A sum of squares for the Hubbard model on a graph of five sites and seven bonds

The operator cᵢσ removes an electron of spin σ, with nᵢσ = c†ᵢσcᵢσ and nᵢ = nᵢ↑ + nᵢ↓. Summing over both spins, over all sites and over the bonds 1–2, 1–3, 1–4, 2–3, 2–4, 3–4, 4–5, H = −Σ t(c†ᵢσcⱼσ + h.c.) + Σ U nᵢ↑nᵢ↓. There are N particles. Enclose the lowest eigenvalue E₀ for
  (a) t = −1 on 1–4, 2–4, 3–4 and 1 elsewhere; U = 1; N = 4
  (b) t = 1; U = 2; N = 4

Bounds are rounded outwards (lower ones down, upper ones up). Unless stated otherwise, percentages come from the rounded numbers as printed.

(a) The aim is to write the energy as a constant plus squares A†A, whose means cannot be negative. H is unchanged by complex conjugation, ↑ ↔ ↓ and the site permutations (1 2 3) and (1 2). Average the ground state over the group that these generate, and write ≃ between operators that then have equal means. Then H ≃ −12c†₁↑c₂↑ + 12c†₁↑c₄↑ − 4c†₄↑c₅↑ + 3n₁↑n₁↓ + n₄↑n₄↓ + n₅↑n₅↓. Take
  A₁ = c†₁↑ + c†₂↑ + c†₃↑ − c†₄↑
    A₁†A₁ = 4 − n₁↑ − n₂↑ − n₃↑ − n₄↑ − (c†₁↑c₂↑ + c†₁↑c₃↑ − c†₁↑c₄↑ + c†₂↑c₃↑ − c†₂↑c₄↑ − c†₃↑c₄↑ + h.c.) ≃ 4 − 3n₁↑ − n₄↑ − 6c†₁↑c₂↑ + 6c†₁↑c₄↑
  A₂ = 7n₄↓ − 5n₅↓ − 7c†₄↓c₅↓ + 10c†₅↓c₄↓ + 4n₄↑n₄↓ − 3n₅↑n₅↓
    A₂†A₂ = 149n₄↓ + 74n₅↓ + 72n₄↑n₄↓ − 219n₄↓n₅↓ + 39n₅↑n₅↓ − 40n₄↑n₄↓n₅↓ − 42n₄↓n₅↑n₅↓ − 24n₄↑n₄↓n₅↑n₅↓ − (99c†₄↓c₅↓ + 28n₄↑c†₄↓c₅↓ + 30n₅↑c†₄↓c₅↓ + h.c.) ≃ 149n₄↑ + 74n₅↑ − 198c†₄↑c₅↑ + 72n₄↑n₄↓ − 219n₄↑n₅↑ + 39n₅↑n₅↓ − 56n₄↑c†₄↓c₅↓ − 60n₅↑c†₄↓c₅↓ − 40n₄↑n₄↓n₅↑ − 42n₄↑n₅↑n₅↓ − 24n₄↑n₄↓n₅↑n₅↓
  A₃ = 9 − 7n₄↑ − 8n₅↑ − 2c†₅↓c₄↓ (a G condition, as squares of one-body operators are called)
    A₃†A₃ = 81 − 77n₄↑ + 4n₄↓ − 80n₅↑ + 112n₄↑n₅↑ − 4n₄↓n₅↓ − (18c†₄↓c₅↓ − 14n₄↑c†₄↓c₅↓ − 16n₅↑c†₄↓c₅↓ + h.c.) ≃ 81 − 73n₄↑ − 80n₅↑ − 36c†₄↑c₅↑ + 108n₄↑n₅↑ + 28n₄↑c†₄↓c₅↓ + 32n₅↑c†₄↓c₅↓
  A₄ = c†₅↑c†₅↓ (a Q condition, as squares of pairs c†c† are called)
    A₄†A₄ = 1 − n₅↑ − n₅↓ + n₅↑n₅↓ ≃ 1 − 2n₅↑ + n₅↑n₅↓
  (Σn − 4) ≃ −4 + 6n₁↑ + 2n₄↑ + 2n₅↑, whose mean is 0
Let W = 160A₁†A₁ + A₂†A₂ + 2A₃†A₃ + 36A₄†A₄ + 80(Σn − 4), and compare it with the energy term by term:
operator | coefficient in W | in 80H
c†₁↑c₂↑ | 160·(−6) = −960 | −960
c†₁↑c₄↑ | 160·6 = 960 | 960
c†₄↑c₅↑ | −198 + 2·(−36) = −270 | −320
n₁↑n₁↓ | 0 | 240
n₄↑n₄↓ | 72 | 80
n₅↑n₅↓ | 39 + 36 = 75 | 80
n₁↑ | 160·(−3) + 80·6 = 0 | 0
n₄↑ | 160·(−1) + 149 + 2·(−73) + 80·2 = 3 | 0
n₄↑n₅↑ | −219 + 2·108 = −3 | 0
n₄↑n₅↑n₅↓ | −42 | 0
n₅↑ | 74 + 2·(−80) + 36·(−2) + 80·2 = 2 | 0
n₄↑n₄↓n₅↑ | −40 | 0
n₄↑c†₄↓c₅↓ | −56 + 2·28 = 0 | 0
n₅↑c†₄↓c₅↓ | −60 + 2·32 = 4 | 0
n₄↑n₄↓n₅↑n₅↓ | −24 | 0
1 | 160·4 + 2·81 + 36 + 80·(−4) = 518 | 0
So 80H ≃ W − 518 − 3n₄↑ − 2n₅↑ − 50c†₄↑c₅↑ + 240n₁↑n₁↓ + 8n₄↑n₄↓ + 3n₄↑n₅↑ + 5n₅↑n₅↓ − 4n₅↑c†₄↓c₅↓ + 40n₄↑n₄↓n₅↑ + 42n₄↑n₅↑n₅↓ + 24n₄↑n₄↓n₅↑n₅↓. As ⟨W⟩ ≥ 0 and products of n's have means in [0, 1] and the other terms in [−½, ½], E₀ ≥ (−518 − 3 − 2 − 25 − 2)/80 = −55/8 = −6.875.

For an upper bound, fill the orthogonal orbitals (1, 1, 1, 0, 1) and (−1, −1, −1, 3, 3) with both spins. Then γᵢⱼ = ⟨c†ᵢcⱼ⟩ for one spin is the sum of vᵢvⱼ/|v|² over the orbitals v, so γ₁₁ = γ₂₂ = γ₃₃ = γ₁₂ = γ₁₃ = γ₂₃ = 25/84, γ₄₄ = γ₄₅ = 3/7, γ₅₅ = 19/28, γ₁₄ = γ₂₄ = γ₃₄ = −1/7. By Wick's theorem, ⟨nᵢnⱼ⟩ = γᵢᵢγⱼⱼ − γᵢⱼ², without the last term for opposite spins, so ⟨n₁↑n₁↓⟩ = ⟨n₂↑n₂↓⟩ = ⟨n₃↑n₃↓⟩ = 625/7056, ⟨n₄↑n₄↓⟩ = 9/49, ⟨n₅↑n₅↓⟩ = 361/784. This gives −12·(25/84) + 12·(−1/7) − 4·(3/7) = −7 from the hopping and 3·(625/7056) + 9/49 + 361/784 = 535/588 from the interaction. So ⟨H⟩ = −3581/588 ≤ −6.0901.

Hence −6.875 ≤ E₀ ≤ −6.0901, a gap of 11% of the energy that the trial state gains by hopping (7). Numerically (uncertified) E₀ ≈ −6.1561, so the lower bound has 92% of the slack. Of the unrounded lower bound's slack in the ground state, in shares rounded to add up, the squares in turn hold 10%, 4%, 23%, 5%, and the leftover terms 58%.

(b) Average as before. Then H ≃ −12c†₁↑c₂↑ − 12c†₁↑c₄↑ − 4c†₄↑c₅↑ + 6n₁↑n₁↓ + 2n₄↑n₄↓ + 2n₅↑n₅↓. Take
  A₁ = 4c₁↑ − 3c₄↑ + 3c₅↑ − 3n₄↓c₄↑
    A₁†A₁ = 16n₁↑ + 9n₄↑ + 9n₅↑ + 27n₄↑n₄↓ − (12c†₁↑c₄↑ − 12c†₁↑c₅↑ + 9c†₄↑c₅↑ + 12n₄↓c†₁↑c₄↑ + 9n₄↓c†₄↑c₅↑ + h.c.) ≃ 16n₁↑ + 9n₄↑ + 9n₅↑ − 24c†₁↑c₄↑ + 24c†₁↑c₅↑ − 18c†₄↑c₅↑ + 27n₄↑n₄↓ − 24n₄↑c†₁↓c₄↓ − 18n₄↑c†₄↓c₅↓
  A₂ = 8c†₁↑ + 8c†₂↑ + 8c†₃↑ + 8c†₄↑ + c†₅↑ − n₄↓c†₄↑
    A₂†A₂ = 257 − 64n₁↑ − 64n₂↑ − 64n₃↑ − 64n₄↑ − 15n₄↓ − n₅↑ + 15n₄↑n₄↓ − (64c†₁↑c₂↑ + 64c†₁↑c₃↑ + 64c†₁↑c₄↑ + 8c†₁↑c₅↑ + 64c†₂↑c₃↑ + 64c†₂↑c₄↑ + 8c†₂↑c₅↑ + 64c†₃↑c₄↑ + 8c†₃↑c₅↑ + 8c†₄↑c₅↑ − 8n₄↓c†₁↑c₄↑ − 8n₄↓c†₂↑c₄↑ − 8n₄↓c†₃↑c₄↑ − n₄↓c†₄↑c₅↑ + h.c.) ≃ 257 − 192n₁↑ − 79n₄↑ − n₅↑ − 384c†₁↑c₂↑ − 384c†₁↑c₄↑ − 48c†₁↑c₅↑ − 16c†₄↑c₅↑ + 15n₄↑n₄↓ + 48n₄↑c†₁↓c₄↓ + 2n₄↑c†₄↓c₅↓
  A₃ = n₃↑ − c†₃↑c₁↑ (a G condition)
    A₃†A₃ = n₁↑ + n₃↑ − n₁↑n₃↑ − (c†₁↑c₃↑ + h.c.) ≃ 2n₁↑ − 2c†₁↑c₂↑ − n₁↑n₂↑
  A₄ = 2n₄↓ − 3n₅↑ − 2c†₄↓c₅↓ + 6c†₅↑c₄↑ − 4n₅↑n₅↓
    A₄†A₄ = 36n₄↑ + 4n₄↓ + 9n₅↑ + 4n₅↓ − 36n₄↑n₅↑ − 12n₄↓n₅↑ − 4n₄↓n₅↓ + 40n₅↑n₅↓ − 16n₄↓n₅↑n₅↓ − (18c†₄↑c₅↑ + 4c†₄↓c₅↓ − 12n₄↓c†₄↑c₅↑ − 6n₅↑c†₄↓c₅↓ + 24n₅↓c†₄↑c₅↑ + 12c†₄↑c†₄↓c₅↓c₅↑ + h.c.) ≃ 40n₄↑ + 13n₅↑ − 44c†₄↑c₅↑ − 40n₄↑n₅↑ − 12n₄↑n₅↓ + 40n₅↑n₅↓ + 24n₄↑c†₄↓c₅↓ − 36n₅↑c†₄↓c₅↓ − 24c†₄↑c†₄↓c₅↓c₅↑ − 16n₄↑n₅↑n₅↓
  A₅ = c†₄↑c†₄↓ + 2c†₄↑c†₅↓ + 3c†₅↑c†₅↓ (a Q condition)
    A₅†A₅ = 14 − 5n₄↑ − n₄↓ − 9n₅↑ − 13n₅↓ + n₄↑n₄↓ + 4n₄↑n₅↓ + 9n₅↑n₅↓ − (6c†₄↑c₅↑ + 2c†₄↓c₅↓ − 2n₄↑c†₄↓c₅↓ − 6n₅↓c†₄↑c₅↑ − 3c†₄↑c†₄↓c₅↓c₅↑ + h.c.) ≃ 14 − 6n₄↑ − 22n₅↑ − 16c†₄↑c₅↑ + n₄↑n₄↓ + 4n₄↑n₅↓ + 9n₅↑n₅↓ + 4n₄↑c†₄↓c₅↓ + 12n₅↑c†₄↓c₅↓ + 6c†₄↑c†₄↓c₅↓c₅↑
  (Σn − 4) ≃ −4 + 6n₁↑ + 2n₄↑ + 2n₅↑, whose mean is 0
Let W = 2A₁†A₁ + A₂†A₂ + 23A₃†A₃ + A₄†A₄ + 3A₅†A₅ + 19(Σn − 4):
operator | in W | in 36H
c†₁↑c₂↑ | −384 + 23·(−2) = −430 | −432
c†₁↑c₄↑ | 2·(−24) − 384 = −432 | −432
c†₄↑c₅↑ | 2·(−18) − 16 − 44 + 3·(−16) = −144 | −144
n₁↑n₁↓ | 0 | 216
n₄↑n₄↓ | 2·27 + 15 + 3 = 72 | 72
n₅↑n₅↓ | 40 + 3·9 = 67 | 72
n₁↑ | 2·16 − 192 + 23·2 + 19·6 = 0 | 0
c†₁↑c₅↑ | 2·24 − 48 = 0 | 0
n₄↑c†₁↓c₄↓ | 2·(−24) + 48 = 0 | 0
n₄↑ | 2·9 − 79 + 40 + 3·(−6) + 19·2 = −1 | 0
n₅↑ | 2·9 − 1 + 13 + 3·(−22) + 19·2 = 2 | 0
n₄↑c†₄↓c₅↓ | 2·(−18) + 2 + 24 + 3·4 = 2 | 0
n₁↑n₂↑ | 23·(−1) = −23 | 0
n₄↑n₅↓ | −12 + 3·4 = 0 | 0
n₄↑n₅↑n₅↓ | −16 | 0
n₅↑c†₄↓c₅↓ | −36 + 3·12 = 0 | 0
n₄↑n₅↑ | −40 | 0
c†₄↑c†₄↓c₅↓c₅↑ | −24 + 3·6 = −6 | 0
1 | 257 + 3·14 + 19·(−4) = 223 | 0
So 36H ≃ W − 223 + n₄↑ − 2n₅↑ − 2c†₁↑c₂↑ + 216n₁↑n₁↓ + 23n₁↑n₂↑ + 40n₄↑n₅↑ + 5n₅↑n₅↓ − 2n₄↑c†₄↓c₅↓ + 6c†₄↑c†₄↓c₅↓c₅↑ + 16n₄↑n₅↑n₅↓. Thus E₀ ≥ (−223 − 2 − 1 − 1 − 3)/36 = −115/18 ≥ −6.3889.

For an upper bound, fill the orthogonal orbitals (−1, −1, −1, 0, 1) and (1, 1, 1, 3, 3) with both spins. Then γ₁₁ = γ₂₂ = γ₃₃ = γ₁₂ = γ₁₃ = γ₂₃ = 25/84, γ₄₄ = γ₄₅ = 3/7, γ₅₅ = 19/28, γ₁₄ = γ₂₄ = γ₃₄ = 1/7. By Wick's theorem, ⟨n₁↑n₁↓⟩ = ⟨n₂↑n₂↓⟩ = ⟨n₃↑n₃↓⟩ = 625/7056, ⟨n₄↑n₄↓⟩ = 9/49, ⟨n₅↑n₅↓⟩ = 361/784. This gives −12·(25/84) − 12·(1/7) − 4·(3/7) = −7 from the hopping and 6·(625/7056) + 2·(9/49) + 2·(361/784) = 535/294 from the interaction. So ⟨H⟩ = −1523/294 ≤ −5.1802.

Hence −6.3889 ≤ E₀ ≤ −5.1802, a gap of 17% of the energy that the trial state gains by hopping (7). Numerically E₀ ≈ −5.4551, so the lower bound has 77% of the slack. The squares hold 7%, 10%, 1%, 9%, under 1%, and the leftover terms 73%.